The lowest G level of four bosons on a centre of charge 4, by projecting the repulsion

Four identical spinless bosons of unit mass and charge −1 move around a fixed charge Z = 4. In the continuum and in atomic units, H = Σᵢ(pᵢ²/2 − 4/rᵢ) + Σᵢ<ⱼ 1/rᵢⱼ. The sector G has L = 4 and even parity, with multiplets at E₁ ≤ E₂ ≤ …. Enclose E₁.

Bounds and ranges are rounded outwards (lower ends down, upper ends up), with levels without repulsion and the blocks' levels rounded down. The shares kept and each step's gap come from the printed numbers.

Without repulsion the orbitals lie at −8/n², and G begins with 1s³5g at −24.32; 1s³6g at −24.223. So E₁ ≥ −24.32. As Z → ∞ the lowest level becomes 1s³5g. The hydrogenic Slater integrals of 1s³5g, in units of Z, are F⁰ = 5/8 for 1s²; F⁰ = 0.04000, G⁴ = 325/3265173504 for 1s5g.

For a projector P on pair functions, Cauchy–Schwarz gives 1/r₁₂ ≥ P(P r₁₂ P)⁻¹P (Bazley). With a single function this replaces ⟨1/r₁₂⟩ by 1/⟨r₁₂⟩. At Z = 4 the six pairs of 1s³5g G are:
pair | number | ⟨1/r₁₂⟩ | ⟨r₁₂⟩ | share kept
1s² S | 3 | F⁰ = 2.500 | 0.5469 | 73%
1s5g G | 3 | F⁰ + G⁴/9 = 0.1600 | 6.885 | 91%
Summed over pairs, that keeps 5.92 of a repulsion of 7.98.

Let P cover all pairs from 1s, 5g, so that a boson outside this set feels no repulsion. Lower all omitted orbitals of each l to the first of them, written for instance ≥6g (Fox). This comparison Hamiltonian splits into blocks. The inner block, with all four in the set, has eight states, starting at −18.399. The others have infinitely degenerate levels. Here are the lowest few, one for each symmetry of the core, which is named by its largest component:
1s³ S + ≥6g: −18.515 − 8/36 ≥ −18.738
1s² S + ≥2p, ≥4f: −14.172 − 8/4 − 8/16 ≥ −16.672
1s²5g G + ≥2s: −14.201 − 8/4 ≥ −16.201
The first undercuts −18.399, so E₁ ≥ −18.738.

Next we add hydrogenic shells or compact orbitals r^(l+j) exp(−8r), j = 0, 1, …, whose one-boson levels are also replaced by lower bounds. Compact (1,1) means one s and one p in all. At each step E₁ lies above the lesser of the two block columns, and below full CI in the same orbitals, all verified in interval arithmetic. Gaps are relative to 7.010, the best CI energy's rise above −24.32, and times leave out the integrals and the other moves.
step | added | states | inner block's lowest level | lowest other block | CI | gap | seconds | other moves tried, and their gaps
1 | 1s, 5g | 8 | −18.399 | S + ≥6g at −18.738 | −16.339 | 34% | 0.1 | –
2 | compact (1,1) | 24 | −17.774 | S + ≥6g at −18.112 | −16.623 | 21% | 0.03 | 6g–7g: 30%
3 | compact (2,2,1) | 161 | −17.447 | S + ≥6g at −17.786 | −16.940 | 12% | 0.1 | 6g–7g: 17%
4 | 6g–7g | 1040 | −17.573 | S + ≥8g at −17.688 | −17.108 | 8.3% | 0.2 | compact (3,3,2,1): 8.4%
5 | compact (3,3,2,1) | 3689 | −17.447 | S + ≥8g at −17.561 | −17.239 | 4.6% | 0.5 | 8g–9g: 7.5%
6 | compact (5,4,3,2) | 11026 | −17.396 | S + ≥8g at −17.510 | −17.298 | 3.0% | 1.0 | 8g–9g: 3.8%
7 | 8g–9g | 22643 | −17.405 | S + ≥10g at −17.465 | −17.309 | 2.2% | 2.1 | –
8 | 10g–11g | 42507 | −17.406 | S + ≥12g at −17.441 | −17.310 | 1.9% | 6.4 | –
Step 4 moves the limiting block's ≥6g to ≥8g, worth 8(1/36 − 1/64) = 0.0972, and the bound, now set by S + ≥8g, gains 0.098. Step 7 moves the limiting block's ≥8g to ≥10g, worth 8(1/64 − 1/100) = 0.0450, and the bound, now set by S + ≥10g, gains 0.045. The block S + ≥12g still limits the last step. Further shells weren't added, within the limits set on the ladder. Thus −17.441 ≤ E₁ ≤ −17.310, from step 8.

These diagnostics are uncertified, and use unrounded values. The last CI state's repulsion of 6.06 comes mainly from the pair symmetries below. The fourth column is the share that the projection misses in each step's own CI state, or a dash if that has no such pairs. The last is how far the lowest inner level, whichever state that then is, falls if this symmetry's repulsion is dropped.
symmetry | pairs | repulsion | missed at steps 1–8 | fall
S | 2.99 | 5.92 | 27%, 6.7%, 2.8%, 2.8%, 1.8%, 1.4%, 1.4%, 1.4% | 6.62
G | 2.99 | 0.120 | 9.2%, 9.2%, 9.3%, 0.77%, 0.77%, 0.78%, 0.091%, 0.022% | 0.299
P° | 0.01 | 0.0133 | –, 21%, 7.1%, 7.1%, 3.5%, 2.7%, 2.7%, 2.7% | 0.0156
In all 0.083 is missed, 99% of it in S pairs, against a last gap of 0.131 that includes a drop of 0.035 to the block S + ≥12g. Traces aside, the CI state (in brackets, the inner block's) has 2.993 (2.994) s, 0.006 (0.006) p and 1.000 (1.000) g bosons, and in unscreened orbitals it includes 33% (33%) 1s³8g, 27% (27%) 1s³7g, 17% (17%) 1s³9g and 8.4% (8.4%) 1s³6g.

The G continuum starts at the lowest S level of three bosons, which a separate calculation puts in [−17.30, −17.29]. So E₁ is bound by 0.01 to 0.16. With the inner block's next level in place of its lowest, the best step gives only E₂ ≥ −17.441, which proves no gap above E₁.

Beyond first order, Δ = E₁ + (38/25)Z² − 1.99500Z lies in [−1.101, −0.970]. Projection and CI at other charges give:
Z = 6 (1s, 5g–10g + 14 compact): E₁ in [−43.888, −43.725], Δ in [−1.138, −0.975]
Z = 10 (1s, 5g–7g + 25 compact): E₁ in [−133.243, −133.030], Δ in [−1.193, −0.980]